Rydberg blockade on a 13-site fragment of the face-centred cubic lattice, at detuning Δ = 0

Among 13 atoms, the blockaded pairs are 1–2, 1–4, 2–3, 2–4, 3–4, 4–9, 5–7, 5–10, 6–7, 6–10, 7–9, 7–10, 8–11, 8–12, 9–11, 11–12, 11–13, 12–13. No such pair may be doubly excited. In units of half the Rabi frequency, H = −Σ σˣᵢ − Δk on the allowed configurations, where k counts excited atoms and Δ = 0. Bound the lowest energy E₀.

Bounds, including those on Hψ/ψ, ⟨k⟩ and the cliques' levels, are rounded outwards (lower ones down, upper ones up). Widths come from the printed bounds.

Keeping the blockade only inside the cliques {1,2,4}, {3}, {5}, {6,7,10}, {8}, {9}, {11,12,13} enlarges the space, which can only lower the energy. Each clique is then a superatom whose drive grows as √size, with lowest level −√3 > −1.733 and −√1 = −1, so E₀ ≥ −3×1.733 − 4×1 = −9.199.

Off-diagonal elements are ≤ 0, so E₀ ≥ min Hψ/ψ for any ψ > 0 (Barta). The N(k) configurations with k excitations leave at most F(k) atoms free to be excited. Take ψ = 0.73ᵏ. Then Hψ/ψ (last column) is lowest for an excited set that leaves the most free:
k | N | such a set | its free atoms | F | −k/0.73 − 0.73F ≥
0 | 1 | {} | {1…13} | 13 | −9.49
1 | 13 | {1} | {3,5…13} | 10 | −8.67
2 | 60 | {1,3} | {5…13} | 9 | −9.31
3 | 118 | {1,3,5} | {6,8,9,11,12,13} | 6 | −8.49
4 | 96 | {1,3,5,6} | {8,9,11,12,13} | 5 | −9.13
5 | 42 | {1,3,5,6,9} | {8,12,13} | 3 | −9.04
6 | 10 | {1,3,5,6,8,9} | {13} | 1 | −8.95
7 | 1 | {1,3,5,6,8,9,13} | {} | 0 | −9.59
So this ψ gives E₀ ≥ −9.59. From above, ψ = 0.65ᵏ weights the rows by N×0.4225ᵏ ≈ 1, 5.49, 10.7, 8.90, 3.06, 0.565, 0.0569, 0.00240. The unrounded weights give ⟨k⟩ ≥ 2.3176, so E₀ ≤ −(2/0.65)⟨k⟩ ≤ −7.13.

Now let ψ be any function of k. Barta gives E₀ ≥ −8.93 if every ratio r(k) = ψ(k+1)/ψ(k) has F(k)r(k) ≤ 8.93 − k/r(k−1). Rounding each down:
  r(0) = 8.93/13 → 0.6869
  r(1) = (8.93 − 1/0.6869)/10 → 0.7474
  r(2) = (8.93 − 2/0.7474)/9 → 0.6948
  r(3) = (8.93 − 3/0.6948)/6 → 0.7687
  r(4) = (8.93 − 4/0.7687)/5 → 0.7452
  r(5) = (8.93 − 5/0.7452)/3 → 0.7401
  r(6) = (8.93 − 6/0.7401)/1 → 0.8229
and finally 8.93 − 7/0.8229 ≈ 0.42 ≥ 0. This is a tridiagonal eigenproblem with squared off-diagonals (k+1)F(k) = 13, 20, 27, 24, 25, 18, 7. Rayleigh's upper bound replaces F(k) by its mean (k+1)N(k+1)/N(k), giving 13, 2²×60/13 ≈ 18.5, 3²×118/60 ≈ 17.7, 4²×96/118 ≈ 13.0, 5²×42/96 ≈ 10.9, 6²×10/42 ≈ 8.57, 7²×1/10 ≈ 4.90.

Or each excited atom brings its own factor:
atoms | neighbours | factor | true occupation ≈
1, 3, 5, 6, 8, 13 | 1: {2,4} | 0.83 | 0.37
2, 10, 12 | 2: {1,3,4} | 0.42 | 0.07
9 | 9: {4,7,11} | 0.93 | 0.39
4, 7, 11 | 4: {1,2,3,9} | 0.36 | 0.02
Of the 341 configurations, none is worse than the first of these three:
  {4,7,11} excited, none free: −3/0.36 ≥ −8.334
  {1,3,5,6,8,9,13} excited, none free: −6/0.83 − 1/0.93 ≥ −8.305
  {1,3,5,6,9,12} excited, none free: −4/0.83 − 1/0.93 − 1/0.42 ≥ −8.276
So E₀ ≥ −8.334, against −9.59 with one factor.

Barta's and Rayleigh's bounds, each optimized separately, with parameters counted after symmetry and widths relative to the 7.5842 that driving provably gains:
  ψ(k), from the two tridiagonal eigenvalues (7 parameters): [−8.9282, −7.1800], 23%
  a factor per excited atom (4 parameters): [−8.2715, −7.5636], 9.3%
  × a function of k (10 parameters): [−8.0633, −7.5696], 6.5%
  × a factor per free atom (13 parameters): [−7.6175, −7.5840], 0.44%
  × second-neighbour pair factors (16 parameters): [−7.5941, −7.5842], 0.13%
  eigenvector (all 341 configurations): [−7.5843, −7.5842]

Elsewhere ψ(k) gives [−2.85, −2.72] at Δ = −4, [−17.86, −16.16] at Δ = 2 and [−140.36, −140.24] at Δ = 20. For large Δ the ends approach −7Δ − 7/Δ and −7Δ − 4.90/Δ.